Certifying the spin gap of an 11-site piece of the triangular lattice in the Hubbard model

The sites, with one orbital each, lie on a triangular grid:

   1           2
 3   4   5   6   7
       8   9
    10  11

The 17 nearest-neighbour bonds are 3–4–5–6–7, 8–9, 10–11, 1–3, 1–4, 2–6, 2–7, 4–8, 5–8, 5–9, 6–9, 8–10, 8–11 and 9–11. The Hamiltonian is H = −t Σ hᵢⱼ + U Σ nᵢ↑nᵢ↓, where hᵢⱼ = Σσ (c†ᵢσ cⱼσ + h.c.) hops along a bond. Here t = 1 and U = 3, so energies are in units of t.

For 11 electrons in this finite lattice model, E(S) is the lowest energy with total spin S. Which spin lies lowest, and by how much?

Bounds are rounded outwards (lower ones down, upper ones up). Gaps and percentages come from the rounded numbers.

The one-electron levels are −3.580, −2.131, −1.882, −0.756, 0.114, 0.858, 1 (twice), 1.512, 1.822 and 2.043, so 11 free electrons leave an open shell, with one in the orbital at 0.858. Site by site, the frontier orbital is (0.12, −0.23, 0.12, −0.22, 0.22, 0.43, −0.23, −0.27, −0.13, 0.64, −0.27) at 0.858. The odd ring on sites 5, 8 and 9 puts the graph outside Lieb's theorem. The table has the first four of the six possible spins.

S | multiplets | free electrons | E(S) ≤ (Lanczos vector)
1/2 | 104,544 | −15.61 | −8.999
3/2 | 81,675 | −14.73 | −8.463
5/2 | 24,200 | −12.97 | −7.569
7/2 | 2,904 | −9.58 | −5.638

The trial states suggest Δ = E(3/2) − E(1/2) ≈ 0.536, but a positive lower bound on Δ needs a lower bound on E(3/2) above −8.999. We minimize ⟨H⟩ over moments for which ⟨A†B⟩ is a positive semidefinite matrix, and verify the dual solution in interval arithmetic. The sector enters as ⟨A†Z⟩ = 0 for Z = Σnᵢ − 11 and the total Sᶻ − S and S⁺, which annihilate a multiplet's top state. Moments are averaged over the four permutations of the sites that preserve H. Rung 0 draws A and B from 1, cᵢσ, nᵢ, nᵢ↑nᵢ↓, cᵢ↑cᵢ↓ and the spins Sᵢ, and each later rung adds a family, all together with adjoints, spin-rotated images and i ↔ j.

rung | added | moments | seconds | E(1/2) ≥ | E(3/2) ≥ | Δ ≥ | Δ ≤
0 | – | 515 and 515 | 0.3 | −15.460 | −14.512 | −5.513 | 6.997
1 | nᵢ↓cᵢ↑ on the 11 sites | 739 and 739 | 0.6 | −10.403 | −9.653 | −0.654 | 1.940
2 | Sᶻᵢcⱼ↑ + S⁻ᵢcⱼ↓ on the 17 bonds | 2261 and 2261 | 11 | −9.416 | −8.962 | 0.037 | 0.953
3 | c†ᵢσ cⱼσ′ and cᵢσ cⱼσ′ on the 17 bonds | 4163 and 4163 | 48 | −9.361 | −8.878 | 0.121 | 0.898

Rung 2 is the first to prove Δ > 0, and the last bracket is 145% as wide as the expected gap. For the other spins, rung 1 without the condition on S⁺ gives E(S) ≥ −8.347 for all S ≥ 5/2. So the ground state is a doublet, and these bounds put every other spin at least 0.121 higher. The differences of each rung's two lower bounds, 0.750, 0.454 and 0.483 from rung 1 on, are only estimates. At rung 1, a rotation-invariant mixture with only ⟨S²⟩ ≥ 15/4 has 394 moments and gives E(3/2) ≥ −10.542, a loss of 0.889. Keeping Sᶻ = 3/2 but dropping the condition on S⁺ gives −9.653, with no loss at these digits.

Some uncertified moments at rung 3, beside the symmetry-averaged trial states', are:

moment | S = 1/2, optimum | S = 1/2, trial | S = 3/2, optimum | S = 3/2, trial
⟨Sᶻ₁⟩ | 0.049 | 0.002 | 0.238 | 0.371
⟨Sᶻ₂⟩ | 0.065 | 0.008 | 0.180 | 0.013
⟨Sᶻ₄⟩ | 0.010 | 0.014 | 0.009 | −0.044
⟨Sᶻ₅⟩ | 0.015 | 0.002 | 0.060 | 0.039
⟨Sᶻ₆⟩ | 0.040 | 0.096 | 0.048 | 0.126
⟨Sᶻ₈⟩ | 0.008 | −0.012 | 0.086 | 0.114
⟨Sᶻ₉⟩ | 0.031 | 0.027 | 0.153 | 0.156
⟨Sᶻ₁₀⟩ | 0.158 | 0.339 | 0.260 | 0.323
⟨h₁₃⟩ | 1.247 | 1.505 | 0.672 | 0.253
⟨h₁₄⟩ | 0.665 | 0.557 | 0.832 | 0.917
⟨h₂₆⟩ | 0.689 | 0.542 | 0.778 | 0.591
⟨h₂₇⟩ | 1.173 | 1.503 | 0.859 | 1.503
⟨h₄₅⟩ | 0.915 | 0.955 | 0.813 | 0.766
⟨h₄₈⟩ | 0.960 | 1.075 | 0.862 | 0.856
⟨h₅₆⟩ | 0.853 | 0.954 | 0.879 | 1.029
⟨h₅₈⟩ | 0.731 | 0.651 | 0.658 | 0.597
electrons per orbital at 0.114 | 1.686 | 1.775 | 1.179 | 1.052
electrons per orbital at 0.858 | 0.734 | 1.045 | 0.824 | 1.013
electrons per orbital at 1.000 | 0.376 | 0.175 | 0.653 | 0.581
electrons per orbital at 1.512 | 0.133 | 0.101 | 0.133 | 0.094
electrons per orbital at 1.822 | 0.078 | 0.081 | 0.082 | 0.081

For other values of U the first rungs give these lower bounds on Δ.

U | E(1/2) ≤ | E(3/2) ≤ | difference | rung 1 | rung 2
−8 | −46.717 | −41.137 | 5.580 | 3.603 | 3.999
−2 | −21.856 | −20.357 | 1.499 | 1.046 | 1.155
1 | −13.043 | −12.332 | 0.711 | 0.515 | 0.620
2 | −10.846 | −10.241 | 0.605 | −0.082 | 0.313
4 | −7.480 | −6.996 | 0.484 | −1.111 | −0.183
8 | −4.077 | −3.787 | 0.290 | −1.686 | −0.401
16 | −2.123 | −1.985 | 0.138 | −1.179 | −0.154